Stretching zero-point energy of (Z)-1,3-pentadiene

Consider the 8 bonds to hydrogen of (Z)-1,3-pentadiene (SMILES C=C/C=C\C), with the dihedral C–C–C–C near 180°, leaving out all other motion: 1 is C–H (1.095 Å, a = 1.92 Å⁻¹); 2 is C–H (1.093 Å, a = 1.92 Å⁻¹); 3 is C–H (1.095 Å, a = 1.92 Å⁻¹); 4 is C–H (1.097 Å, a = 1.93 Å⁻¹); 5 is C–H (1.097 Å, a = 1.93 Å⁻¹); 6 is C–H (1.099 Å, a = 1.93 Å⁻¹); 7 and 8 are C–H (1.105 Å, a = 1.95 Å⁻¹). With Δrᵢ a bond's extension and aᵢ its Morse parameter, let xᵢ = aᵢΔrᵢ ∈ ℝ, pᵢ = −i∂/∂xᵢ and yᵢ = 1 − exp(−xᵢ). Wilson's kinetic matrix and B3LYP/def2-SVP force constants, rounded and without couplings under 0.4%, give symmetric matrices g and f. In cm⁻¹, H = p·gp + y·fy, with

p·gp = 66.8(p₁² + p₂² + p₃²) + 67.5(p₄² + p₅² + p₆²) + 68.9(p₇² + p₈²) − 4.7p₁p₂ − 3.2(p₆p₇ + p₆p₈) − 3p₇p₈,
y·fy = 37900y₁² + 38400y₂² + 37500y₃² + 36800(y₄² + y₅²) + 36400y₆² + 34100(y₇² + y₈²) + 340y₃y₆ + 320(y₆y₇ + y₆y₈) + 570y₇y₈.

Bound its lowest eigenvalue E. All claims are about this model, not about experiment.

Bounds, including any figure marked "at least", are rounded outwards (lower ones down, upper ones up); within lower bounds, ε and d·η/2 are rounded up, and the bonds' energies down. The percentages below come from the printed numbers.

Uncoupled, each bond would be a Morse oscillator with energy √(gᵢᵢfᵢᵢ) − gᵢᵢ/4, in all 1574.4380 + 1584.8992 + 1566.0192 + 1559.1961 + 1559.1961 + 1550.6071 + 2·1515.5796 = 12425.5149. Since |2gᵢⱼpᵢpⱼ| ≤ ε(gᵢᵢpᵢ² + gⱼⱼpⱼ²) for ε = |gᵢⱼ|/√(gᵢᵢgⱼⱼ), and likewise for f, paying for the cross terms leaves the shares (0.964, 0.964, 1, 1, 1, 0.952, 0.954, 0.954) of the gᵢᵢ and (1, 1, 0.995, 1, 1, 0.985, 0.986, 0.986) of the fᵢᵢ. So E ≥ 1546.13 + 1556.4 + 1562.05 + 1559.19 + 1559.19 + 1501.82 + 2·1470.18 = 12225.14, and with one quantum in bond 7 the next level is at least 15066.92.

Completing a square with any vector field F(x) gives p·gp ≥ div F − F·g⁻¹F. Take F = N(y − η) for a matrix N with diagonal d, so that div F = Σdᵢ(1 − yᵢ), and put η = f⁻¹d/2. What remains is a quadratic form, and

E ≥ tr N − d·η/2 whenever f − Nᵀg⁻¹N ⪰ 0.

For N = diag(1562.8, 1573.2, 1579.1, 1576, 1576, 1533.9, 1507.2, 1507.2) that matrix has the pivots 1290, 3.66, 171, 3.32, 3.32, 1330, 775, 4.51, and E ≥ 12415.4 − 131.35. The choice N = √(gf) makes the matrix vanish. Its trace is half the sum of the harmonic frequencies 3027.5, 3085.8, 3135.1, 3148.2, 3152.1, 3152.1, 3168.1, 3249.4, which before their rounding is at least 12559.223. It has d = (1590.89, 1601.35, 1582.72, 1576.07, 1576.07, 1567.17, 1532.47, 1532.47) and η = (0.0210, 0.0209, 0.0210, 0.0214, 0.0214, 0.0212, 0.0222, 0.0222), whose unrounded values give d·η/2 ≤ 134.401.

From above, take the product of exp(−bᵢ(1 − mᵢ)xᵢ + bᵢyᵢ), with b = (23.82, 23.98, 23.69, 23.35, 23.35, 23.22, 22.25, 22.25) and means ⟨y⟩ = m = (0.021, 0.0209, 0.021, 0.0214, 0.0214, 0.0212, 0.0222, 0.0222). Its energy is 6146.15 (kinetic) + 6145.67 (variances) + 134.44 (m·fm). Ritz's method multiplies it by polynomials in y. Each distance below is to the best opposite bound, 12424.833500 or 12424.833502, relative to the anharmonic correction 134.401.

method | bound | distance | time
N diagonal | ≥ 12284.05 | 105% | 30 ms
N on bonds that meet (16 entries) | ≥ 12417.7 | 5.3% | 30 ms
N full (64 entries) | ≥ 12424.822 | 0.0086% | 10 ms
degree 0 (1 function) | ≤ 12426.3 | 1.1% | 40 ms
degree 2 (45 functions) | ≤ 12424.855 | 0.016% | 50 ms
degree 4 (495 functions) | ≤ 12424.833535 | 2.6×10⁻⁵% | 70 ms
degree 6 (3003 functions) | ≤ 12424.833502 | 1.5×10⁻⁶% | 100 ms

Temple's inequality, with the variance 0.002092 at degree 6 and the next level's bound 15066.92, gives E ≥ 12424.833500. That beats the full N. So 12424.833500 ≤ E ≤ 12424.833502 for (Z)-1,3-pentadiene, and the uncoupled value is too high by at least 0.68.

Forcing some entries of N to zero, and maximizing its trace again, shows what the 5 kinds of pair with the largest |NᵢⱼNⱼᵢ| are worth; the loss is the fall in the lower bound. Couplings are relative to the geometric mean of the diagonal, and the correlation of the y's is the Ritz state's.

pairs | bonds | in g | in f | correlation | loss
(1,2) | C–H, C–H | −0.035 | 0 | −0.017 | 55
(6,7) (6,8) | C–H, C–H | −0.023 | 0.005 | −0.014 | 41
(7,8) | C–H, C–H | −0.022 | 0.008 | −0.015 | 20
(3,6) | C–H, C–H | 0 | 0.005 | −0.002 | 6.9
(3,7) (3,8) | C–H, C–H | 0 | 0 | 2×10⁻⁵ | <0.3

For other masses, recalculate the full N, and the Ritz value at degree 6 with b and m adapted to the new g. A deuteron on bond 1 makes g₁₁ = 35.99 and 12009.021 ≤ E ≤ 12009.034. A deuteron on bond 2 makes g₂₂ = 35.99 and 12006.238 ≤ E ≤ 12006.251. A deuteron on bond 3 makes g₃₃ = 35.99 and 12011.500 ≤ E ≤ 12011.512. A deuteron on bond 4 makes g₄₄ = 36.37 and 12013.433 ≤ E ≤ 12013.445. A deuteron on bond 5 makes g₅₅ = 36.37 and 12013.433 ≤ E ≤ 12013.445. A deuteron on bond 6 makes g₆₆ = 36.37 and 12015.326 ≤ E ≤ 12015.338. A deuteron on bond 7 makes g₇₇ = 37.12 and 12024.664 ≤ E ≤ 12024.677. In this model deuterium therefore prefers bond 2 (C–H), by at least 2.7 cm⁻¹.

Gaps and ratios use the printed bounds unless stated. Intermediate decimals and uncertified values are each rounded from full precision. The final lower bound is from Temple's inequality.